Eleven impenetrable particles of unequal masses

Point particles of masses 3, 3, 4, 4, 3, 3, 4, 3, 4, 4 and 3 keep that order in a hard box of length 1. H = −Σ(1/mᵢ)∂ᵢ², and ψ vanishes at every contact, so this is a billiard in an 11-simplex. Bound its ground energy E, in units of π².

Bounds are rounded outwards (lower ones down, upper ones up). Percentages come from the printed bounds.

Equal masses m are free fermions with E = 506/m, and adding mass lowers E, so 253/2 ≤ E ≤ 506/3.

Let s₀, …, s₁₁ be the gaps. Their product φ is positive, and its local energy Hφ/φ, whose minimum is a lower bound (Barta), is 2/(3s₀s₁) + 2/(3s₁s₂) + 1/(2s₂s₃) + 1/(2s₃s₄) + 2/(3s₄s₅) + 2/(3s₅s₆) + 1/(2s₆s₇) + 2/(3s₇s₈) + 1/(2s₈s₉) + 1/(2s₉s₁₀) + 2/(3s₁₀s₁₁). Apply AM–GM with the weights (8, 6, 5, 5, 6, 6, 5, 6, 5, 5, 8)/65. The resulting monomial is least at s = (8, 14, 11, 10, 11, 12, 11, 11, 11, 10, 13, 8)/130, so π²E ≥ 8×65³/(8¹⁶·10²⁰·11⁵⁵·12¹²·13¹³·14¹⁴·18²⁴·20²⁵·24¹⁶)^(1/65), or E ≥ 92.01.

Dropping the kinetic energy of every (k + 1)-th particle turns it into a wall that may stand anywhere. A block between walls costs e/length², and by Hölder the blocks together cost at least (Σ∛e)³. Unequal blocks are triangles and tetrahedra, certified by finite elements. Their e and all cube roots are rounded down.

k | frozen particles | blocks' masses and e | cost
1 | 1, 3, 5, 7, 9, 11 | (3) 1/3; (4) 1/4; (3) 1/3; (3) 1/3; (4) 1/4 | (0.693 + 0.629 + 0.693 + 0.693 + 0.629)³ ≥ 37.15
1 | 2, 4, 6, 8, 10 | (3) 1/3; (4) 1/4; (3) 1/3; (4) 1/4; (4) 1/4; (3) 1/3 | (0.693 + 0.629 + 0.693 + 0.629 + 0.629 + 0.693)³ ≥ 62.38
2 | 1, 4, 7, 10 | (3, 4) 1.450; (3, 3) 5/3; (3, 4) 1.450; (3) 1/3 | (1.131 + 1.185 + 1.131 + 0.693)³ ≥ 70.95
2 | 2, 5, 8, 11 | (3) 1/3; (4, 4) 5/4; (3, 4) 1.450; (4, 4) 5/4 | (0.693 + 1.077 + 1.131 + 1.077)³ ≥ 62.94
2 | 3, 6, 9 | (3, 3) 5/3; (4, 3) 1.450; (4, 3) 1.450; (4, 3) 1.450 | (1.185 + 1.131 + 1.131 + 1.131)³ ≥ 95.94
3 | 1, 5, 9 | (3, 4, 4) 3.888; (3, 4, 3) 4.304; (4, 3) 1.450 | (1.572 + 1.626 + 1.131)³ ≥ 81.12
3 | 2, 6, 10 | (3) 1/3; (4, 4, 3) 3.888; (4, 3, 4) 3.835; (3) 1/3 | (0.693 + 1.572 + 1.565 + 0.693)³ ≥ 92.52
3 | 3, 7, 11 | (3, 3) 5/3; (4, 3, 3) 4.237; (3, 4, 4) 3.888 | (1.185 + 1.618 + 1.572)³ ≥ 83.74
3 | 4, 8 | (3, 3, 4) 4.237; (3, 3, 4) 4.237; (4, 4, 3) 3.888 | (1.618 + 1.618 + 1.572)³ ≥ 111.1

Each particle moves in k of its k + 1 rows, so E ≥ 37.15 + 62.38 ≥ 99.53, E ≥ (70.95 + 62.94 + 95.94)/2 ≥ 114.9 and E ≥ (81.12 + 92.52 + 83.74 + 111.1)/3 ≥ 122.8. From above, try Πsᵃ, with a power a for each gap.

gap | adjacent Σ1/m | a | Σ(1/m)/(2a − 1) | mean s
s₀ | 1/3 | 5/4 | 2/9 | 3.5/47 = 0.074
s₁ | 1/3 + 1/3 = 2/3 | 3/2 | 1/3 | 4/47 = 0.085
s₂ | 1/3 + 1/4 = 7/12 | 3/2 | 7/24 | 4/47 = 0.085
s₃ | 1/4 + 1/4 = 1/2 | 3/2 | 1/4 | 4/47 = 0.085
s₄ | 1/4 + 1/3 = 7/12 | 3/2 | 7/24 | 4/47 = 0.085
s₅ | 1/3 + 1/3 = 2/3 | 3/2 | 1/3 | 4/47 = 0.085
s₆ | 1/3 + 1/4 = 7/12 | 3/2 | 7/24 | 4/47 = 0.085
s₇ | 1/4 + 1/3 = 7/12 | 3/2 | 7/24 | 4/47 = 0.085
s₈ | 1/3 + 1/4 = 7/12 | 3/2 | 7/24 | 4/47 = 0.085
s₉ | 1/4 + 1/4 = 1/2 | 3/2 | 1/4 | 4/47 = 0.085
s₁₀ | 1/4 + 1/3 = 7/12 | 3/2 | 7/24 | 4/47 = 0.085
s₁₁ | 1/3 | 5/4 | 2/9 | 3.5/47 = 0.074

With Σ(2a + 1) = 47 and the fourth column's sum, Dirichlet's integral gives π²E ≤ 46×45×(121/36)/4. A polynomial factor improves on it:

degree | terms | E ≤ | excess over 126.5 | time
0 | 1 | 176.3 | 39% | 9 ms
1 | 12 | 175.6 | 39% | 9 ms
2 | 78 | 162.9 | 29% | 20 ms
3 | 364 | 160.1 | 27% | 0.3 s

So 126.5 ≤ E ≤ 160.1, where the lower bound is the equal-mass one, which no later step beats. The last trial state has the mean gaps (0.071, 0.089, 0.086, 0.082, 0.086, 0.090, 0.087, 0.086, 0.086, 0.082, 0.085, 0.070).